How heavy a positive particle must be to bind to (p, K⁻)

Particle 1 is p with mass 1.901, and particle 3 is K⁻ with mass 1, in units of the kaon's mass. Particle 2 has particle 1's charge and a mass m ≤ 1.901. All are nonrelativistic point charges in continuous space, and with ħ = e = 1,
H = p₁²/3.802 + p₂²/(2m) + p₃²/2 − 1/r₁ − 1/r₂ + 1/r₁₂,
where r₁ and r₂ are measured from particle 3 and p₃ = −p₁ − p₂. H has a level below the 1s energy of (p, K⁻) exactly when m exceeds a critical mass m*. Enclose m*.

Bounds are rounded outwards (lower ones down, upper ones up), with the k from which M ≥ 0 rounded up and each k at which ⟨M⟩ = 0 down. The bounds on m* and their gap come from the printed numbers.

Scaling. The pair's reduced mass is 0.655291. In its Bohr units, with k = 0.655291/m, binding means that M = 0.344709p₁²/2 + k p₂²/2 + 0.655291p₃²/2 − 1/r₁ − 1/r₂ + 1/r₁₂ + ½ has a negative level.

No binding. M is linear in the inverse masses, so it is 0.344709 times a system with particle 3 fixed plus 0.655291 times one with particle 1 fixed, and k can be shared out between them. In the first, Cauchy–Schwarz gives 1/r₁₂ ≥ Π/d(r₂), where Π projects on particle 1's 1s state, in which r₁₂ has the mean d(r) = r + 1/r − (1/r + ½)exp(−2r). The zero-energy solution in 1/d − 1/r has no node at k = 1.58, and outside Π the energy is at least ⅜ − 1/3.16 > 0. In the second, particle 3's energy is at least the certified H₂⁺ curve, in which the zero-energy solution has no node at k = 1.39. So M ≥ 0 from k = 0.344709 × 1.58 + 0.655291 × 1.39 ≤ 1.456 on, and m* ≥ 0.450.

Binding. A trial function has ⟨M⟩ < 0 for every k below the one at which ⟨M⟩ vanishes, and the largest such k is a generalized eigenvalue. That proves binding only if k ≥ 0.344709, since for m > 1.901 the pair (2, 3) would set the threshold. The functions are
ψ = P(Ω) exp(−r₁ − 0.225r₂ − 0.225r₁₂) + P(Ω) exp(−0.48r₁ − 0.8r₂ − 0.48r₁₂) + P(Ω − 1) exp(−r₁ − 0.008r₂ − 0.008r₁₂),
where each P(n) is any polynomial of degree n in r₁, r₂, r₁₂ (absent for n < 0).
Ω | terms | ⟨M⟩ = 0 at k | m* ≤ | ⟨r₁⟩ | ⟨r₂⟩ | seconds
0 | 2 | −0.0437 | none | 1.73 | 1.97 | 0.01
1 | 9 | 0.5322 | 1.232 | 1.50 | 90.7 | 0.01
2 | 24 | 0.5762 | 1.138 | 1.51 | 60.9 | 0.04
3 | 50 | 0.5909 | 1.109 | 1.51 | 150 | 0.09
4 | 90 | 0.5923 | 1.107 | 1.51 | 141 | 0.3
5 | 147 | 0.5936 | 1.104 | 1.50 | 198 | 0.9
6 | 224 | 0.5938 | 1.104 | 1.50 | 217 | 2
7 | 324 | 0.5941 | 1.103 | 1.50 | 257 | 5
The mean distances are the trial function's. At Ω = 5, leaving out exp(−0.48r₁ − 0.8r₂ − 0.48r₁₂) gives k = 0.5899 and leaving out exp(−r₁ − 0.008r₂ − 0.008r₁₂) gives k = 0.5626.

So 0.450 ≤ m* ≤ 1.103, a gap of 59% of the upper end. For some real particles:
particle 2 | m | k | verdict
e⁺ | 0.001035 | 633 | doesn't bind
μ⁺ | 0.214 | 3.06 | doesn't bind
π⁺ | 0.2827 | 2.32 | doesn't bind
K⁺ | 1 | 0.655 | undecided
p | 1.901 | 0.345 | binds